The mean square charge of P in phosphonium from energy bounds alone

Phosphonium, PH₄⁺, is a regular tetrahedron with twofold axes x, y and z. It has P–H = 1.41 Å. Ĥ is the Coulomb Hamiltonian of 8 electrons (10 more are frozen) in 8 orbitals: 3a₁² 2t₂⁶ of Hartree–Fock (RHF) in cc-pVDZ, and the 4 virtual combinations closest to the STO-3G space. Its rounded integrals define a finite-basis problem, not the continuum one. Energies are in mEh, with totals counted from E(RHF) = −342.785 Eh. The Fock levels are 3a₁ −1173 (63% on P), 2t₂ −831 (54% on H), 4a₁ 120 (63% on H) and 3t₂ 168 (54% on P). Percentages are uncertified weights of orbitals on sets of like atoms and, below, of vectors in excitations i → a of the RHF determinant (only the largest are listed).

ψ is the lowest of 468 ¹A states (in D₂), and A is the mean square charge of P, (n − 5)², where n counts the electrons in its valence atomic orbitals. Operators are projected on these states. Atomic orbitals are the valence STO-3G functions, projected on the active orbitals and Löwdin-orthogonalized. Enclose ⟨A⟩ in ψ from the concavity of the lowest energy of Ĥ + λA, using a sharp floor under the second level and these trial states, found anew at each λ in fixed orbitals: configuration interaction truncated by excitation rank. Bounds are rounded outwards. Widths are taken from the printed bounds; other table entries, intermediate steps and diagnostics use unrounded values.

As exceptions, the worked example's bounds on ⟨A⟩, its δ, each λ* and ratios quoted in the text come from the printed numbers. The Ritz bound U is rounded up, and Temple's L down.

The RHF value is 2.87. A's spectrum lies between A₋ = 0 and A₊ = 25. With ψ as a trial state, the lowest ¹A level of Ĥ + λ(A − 2.9) obeys E₀(λ) ≤ E₀(0) + λ(⟨A⟩ − 2.9). So ⟨A⟩ is enclosed by a Ritz bound U ≥ E₀(0) and Temple's L = E − σ²/(β − E) ≤ E₀(±λ), where E and σ are a trial state's mean energy and spread. β is the second level (at λ = 0, 89% 2t₂ → 3t₂) rounded down, and is proved by an untimed Cholesky factorization after lifting the lowest state. λ is in mEh.

CISDT (149 functions) has U = −58.63. At λ = 50, L = −100.371 − 100.69²/(537 + 100.371) ≈ −116.28, so ⟨A⟩ ≥ 2.9 + (−116.28 + 58.63)/50 ≈ 1.7. At λ = −20, L = −52.471 − 57.032²/(611 + 52.471) ≈ −57.38, so ⟨A⟩ ≤ 2.9 + (−58.63 + 57.38)/20 ≈ 2.9.
λ | E | σ | β | L | ⟨A⟩
−100 | −193.11 | 76.5 | 399 | −203.00 | ≤ 4.4
−50 | −63.21 | 43.8 | 612 | −66.06 | ≤ 3.1
−20 | −52.47 | 57.0 | 611 | −57.38 | ≤ 2.9
−10 | −54.54 | 62.5 | 603 | −60.49 | ≤ 3.1
−5 | −56.35 | 65.5 | 599 | −62.90 | ≤ 3.8
0 | −58.63 | 68.5 | 595 | −65.81 | –
10 | −64.43 | 74.7 | 585 | −73.04 | ≥ 1.4
20 | −71.70 | 81.2 | 574 | −81.90 | ≥ 1.7
50 | −100.37 | 101 | 537 | −116.28 | ≥ 1.7
100 | −164.09 | 133 | 460 | −192.40 | ≥ 1.5
200 | −324.43 | 203 | 279 | −392.63 | ≥ 1.2

Summed over excited states, the uncertified curvature −E₀″(0) is χ = 2×1.53²/759 (79% 2t₂ → 3t₂) + 2×1.67²/932 (61% 3a₁ → 4a₁) + 2×0.798²/1488 (61% 2t₂² → 3t₂²) + 2×1.41²/1678 (35% 3a₁ 2t₂ → 4a₁ 3t₂) + … ≈ 0.0174. If the uncertainty δ = U − L(0) = 7.18 and χ stayed constant, ±λ would give a width of 2δ/λ + χλ, which is least, 1.0, at λ* = √(14.36/0.0174) ≈ 29. Of the actual 1.2, rounding aside, about 49% comes from curvature, 39% from the errors of L and the rest from the error of U. Upper bounds E cannot replace L: doing so at λ = ±2 would claim [2.383, 2.418], and miss the true 2.371.

For each trial space, trying round λ in a range set by λ*, the excitation gap and A's spread, and with the width in units of 0.502, the distance from RHF's 2.873 to the uncertified true 2.371:
trial | dimension | ms each | δ | λ* | best λ tried | lower | upper | width
RHF | 1 | <0.1 | 140 | 130 | ±50 | A₋ | 5.4 | 11
CISD | 45 | 0.2 | 8.2 | 31 | ±20 | 1.6 | 3.0 | 2.8
CISDT | 149 | 0.6 | 7.2 | 29 | 50, −20 | 1.7 | 2.9 | 2.4
CISDTQ | 319 | 3 | 0.15 | 4.2 | ±5 | 2.29 | 2.45 | 0.32
CISDTQ5 | 423 | 5 | 0.11 | 3.6 | ±5 | 2.30 | 2.44 | 0.28
CISDTQ56 | 463 | 6 | 0.00065 | 0.27 | ±0.2 | 2.365 | 2.376 | 0.022

From CISDT to CISDTQ56, δ shrinks 11000-fold and the width 110-fold. The RHF value, 2.87303, is first excluded by CISDTQ, and CISDTQ56 proves that correlation in this space lowers ⟨A⟩ by 0.497 to 0.509.

Varying P–H, with new orbitals but λ kept near its best value above, CISDTQ56 gives:
P–H | RHF value | β − U | δ | λ | lower | upper
1.20 Å | 3.29 | 809 | 0.00010 | ±0.1 | 2.8846 | 2.8889
1.41 Å | 2.87 | 655 | 0.00065 | ±0.2 | 2.365 | 2.376
1.60 Å | 2.53 | 522 | 0.0036 | ±1 | 1.943 | 1.965
1.90 Å | 2.12 | 332 | 0.040 | ±1 | 1.410 | 1.500
2.30 Å | 1.79 | 155 | 0.45 | ±1 | 0.63 | 1.54

So ⟨A⟩ falls at each step up to 1.90 Å.